Building the Kantorovich potential of three electrons on 12 sites of a triangular lattice

A finite lattice model has three electrons, at most two per site. Along two unit vectors at 60°, the sites are A (3,0), B (2,1), C (3,1), D (1,2), E (2,2), F (3,2), G (0,3), H (1,3), J (2,3), K (3,3), L (2,4), M (3,4):

     A
    B C
   D E F
  G H J K
       L M

The Coulomb pair energy 60/r is rounded to w = 60, 35, 30, 23, 20, 17, 17, 15 at squared distances r² = 1, 3, 4, 7, 9, 12, 13, 16. A pair on one site has w = 120. The mean occupations are ρ = A 0.3, B 0.1, C 0.2, D 0.2, E 0.1, F 0.4, G 0.2, H 0.4, J 0.3, K 0.2, L 0.4, M 0.2. A plan is a mixture of configurations (lists of occupied sites) with these means, and V is the least mean repulsion of any plan. No quantum state with these occupations has less.

The pair energies are
    A   B   C   D   E   F   G   H   J   K   L   M
A 120  60  60  30  35  30  20  23  23  20  17  15
B     120  60  60  60  35  30  35  30  23  20  17
C         120  35  60  60  23  30  35  30  23  20
D             120  60  30  60  60  35  23  23  17
E                 120  60  35  60  60  35  30  23
F                     120  23  35  60  60  35  30
G                         120  60  30  20  23  17
H                             120  60  30  35  23
J                                 120  60  60  35
K                                     120  60  60
L                                         120  60
M                                             120

Given any potential u on the sites, call a configuration's repulsion minus its sum of u its net energy. If c is the lowest of the 352 net energies, averaging gives V ≥ c + Σ u_i ρ_i. Start from the Fermi–Amaldi potential, 2/3 of Σ_j w_ij ρ_j, rounded: u = A 73, B 79, C 88, D 85, E 99, F 102, G 75, H 101, J 109, K 94, L 95, M 74. The lowest is CHL, with c = 88 − 88 − 101 − 95 = −196, so V ≥ −196 + 274.8 = 78.8.

If every lowest configuration has at most k electrons in a set S, but ρ(S) > k, raising u on S by δ gains δ(ρ(S) − k), until a fuller configuration ties. Each step scans many sets for an S with a large gain. It lists the configurations that are lowest, then one that ties with them soonest and its present net energy.
1. S = BEGJM has ρ = 0.9 but gets none from CHL. FGL has 1 there, at 81 − 102 − 75 − 95 = −191, so δ = 5. Now u = (73, 84, 88, 85, 104, 102, 80, 101, 114, 94, 95, 79), c = −196, V ≥ 83.3.
2. S = ACDEFJ has ρ = 1.5 but gets 1 from CHL, FGL. AGJ has 2 there, at 73 − 73 − 80 − 114 = −194, so δ = 2. Now u = (75, 84, 90, 87, 106, 104, 80, 101, 116, 94, 95, 79), c = −198, V ≥ 84.3.
3. S = EFHJKM has ρ = 1.6 but gets 1 from AGJ, CGJ, CHL, DFL, FGL. AHK has 2 there, at 73 − 75 − 101 − 94 = −197, so δ = 1. Now u = (75, 84, 90, 87, 107, 105, 80, 102, 117, 95, 95, 80), c = −199, V ≥ 84.9.
4. S = E has ρ = 0.1 but gets none from AGJ, AHK, AJM, BJM, CGJ, CHL, CHM, DFL, FGL, FHM. AEL has 1 there, at 82 − 75 − 107 − 95 = −195, so δ = 4. Now u = (75, 84, 90, 87, 111, 105, 80, 102, 117, 95, 95, 80), c = −199, V ≥ 85.3.

No set is short now, yet the lowest configurations still can't be mixed into ρ. Maximizing over all potentials at once, a linear program, gives u = (75, 84, 92, 82, 116, 115, 75, 99, 124, 102, 94, 77), c = −203 and V ≥ 85.5. Its lowest configurations do yield a plan, which attains that bound:
probability | configuration | repulsion | sum of u
0.2 | AHK | 23 + 20 + 30 = 73 | 276
0.2 | CGJ | 23 + 35 + 30 = 88 | 291
0.2 | DFL | 30 + 23 + 35 = 88 | 291
0.1 | AEL | 35 + 17 + 30 = 82 | 285
0.1 | BJM | 30 + 17 + 35 = 82 | 285
0.1 | FHL | 35 + 35 + 35 = 105 | 308
0.1 | FHM | 35 + 30 + 23 = 88 | 291
Hence V = 0.2·73 + 0.2·88 + 0.2·88 + 0.1·82 + 0.1·82 + 0.1·105 + 0.1·88 = 85.5, which is 120.18 below the mean field, ½Σ_ij w_ij ρ_i ρ_j = 205.68. Relative to that 120.18, the gap was 5.6% initially, 1.8% after step 1, 1.0% after step 2, 0.50% after step 3 and 0.17% after step 4.

Since c doesn't depend on ρ, the same u is a tangent bound for every other density:
charge moved | tangent bound | exact | an optimal plan
0.1 from C to G | 85.5 − 0.1·17 = 83.8 | 84.6 | 0.2 AHK + 0.2 DFL + 0.1 AGJ + 0.1 BJM + 0.1 CGJ + 0.1 EGL + 0.1 FHL + 0.1 FHM
0.2 from F to E | 85.5 + 0.2·1 = 85.7 | 88.5 | 0.2 AEL + 0.2 DJM + 0.1 AFH + 0.1 BHK + 0.1 CGJ + 0.1 CHL + 0.1 EGK + 0.1 FHL
0.3 from L to D | 85.5 − 0.3·12 = 81.9 | 89.3 | 0.2 ADJ + 0.1 AFH + 0.1 BHK + 0.1 CGJ + 0.1 CHM + 0.1 DFH + 0.1 DFL + 0.1 DFM + 0.1 EGK
0.4 from H to F | 85.5 + 0.4·16 = 91.9 | 95.3 | 0.2 AFJ + 0.2 DFL + 0.1 AFL + 0.1 BFL + 0.1 CGK + 0.1 CJM + 0.1 EFM + 0.1 FGK